A Delsarte–Yudin test of the axes through an extended cyclic code of length 7 and dimension 4 over GF(3) as a ground state of 1/(r² + 2) on ℝP¹³

N = 81 undirected axes in ℝ¹⁴ act as classical particles. Two at an angle θ have the distance r = sin θ. The energy E sums 1/(r² + 2) over all 3240 pairs, and E₀ is its minimum. The candidate is the axes through the sequences of length 6 over GF(3) that obey the linear recurrence with characteristic polynomial z⁴ + z³ + 2z + 2, each followed by its sum, with each symbol replaced by a vertex of an equilateral triangle centred at 0 and the whole vector normalized.

Bounds are rounded outwards (lower ones down, upper ones up). Unlike other decimals, differences from a bound (also as percentages) use its printed value, and shares of the slack are rounded so that they add up.

Words that differ in w places have the inner product 1 − (3/14)w. The code is linear, and listing it gives each word's partners as 10 at w = 3, 30 at w = 4, 18 at w = 5, 16 at w = 6, 6 at w = 7. For axes these inner products are squared.

With t = cos²θ, a pair has f(t) = 1/(3 − t). The zonal polynomials of ℝP¹³ are P₁ = (14t − 1)/13, P₂ = (96t² − 32t + 1)/65, P₃ = (528t³ − 360t² + 54t − 1)/221, … Decimals are calculated from unrounded values, and then rounded.
t | partners n | f | P₁ | P₂ | P₃
1/196 | 18 | 196/587 | −1/14 | 31/2401 | −0.0033203
1/49 | 30 | 49/146 | −5/91 | 929/156065 | −0.00019642
4/49 | 16 | 49/143 | 1/91 | −467/31213 | 0.0058660
25/196 | 10 | 196/563 | 11/182 | −3649/156065 | 0.0050973
1/4 | 6 | 4/11 | 5/26 | −1/65 | −7/884
So E/N = ½ Σ n f = 13.6122001. The candidate's structure factors S_k = 1 + Σ n P_k are S₁ = 0, S₂ = 131949/156065, S₃ = 1.0317, so it's a 1-design. Any configuration's S_k are sums of squares, and for h = Σ c_k P_k,
2E/N = 81c₀ − h(1) + Σ n (f − h) + Σ_(k≥1) c_k S_k.
A bound needs h ≤ f and c₁, c₂, … ≥ 0.

With S₁ = 0 the 80 partners have the mean t = 67/1120, so Jensen's inequality suggests a tangent nearby. At t = 1/15, f = 15/44 and f′ = 225/1936, so the tangent is h = 9255/27104 + (2925/27104) P₁. The slack f − h = (225/1936)(t − 1/15)²/(3 − t) is nonnegative on [0, 1). Hence E₀/N ≥ (81c₀ − h(1))/2 = (81 × 9255/27104 − 435/968)/2, and
13.60454 ≤ E₀/N ≤ 13.61221.

These bounds differ by 0.00767, which is 13% of the 0.0605 saved over random positions. Of the slack, 17.3% comes from t = 1/196, 16.4% from t = 1/49, 0.9% from t = 4/49, 9.8% from t = 25/196 and 55.6% from t = 1/4. The candidate is not a ground state: numerical descent reaches a verified E/N ≤ 13.60612, which is below the candidate's E/N by 0.00608, or 79% of the gap. So 13.60454 ≤ E₀/N ≤ 13.60612.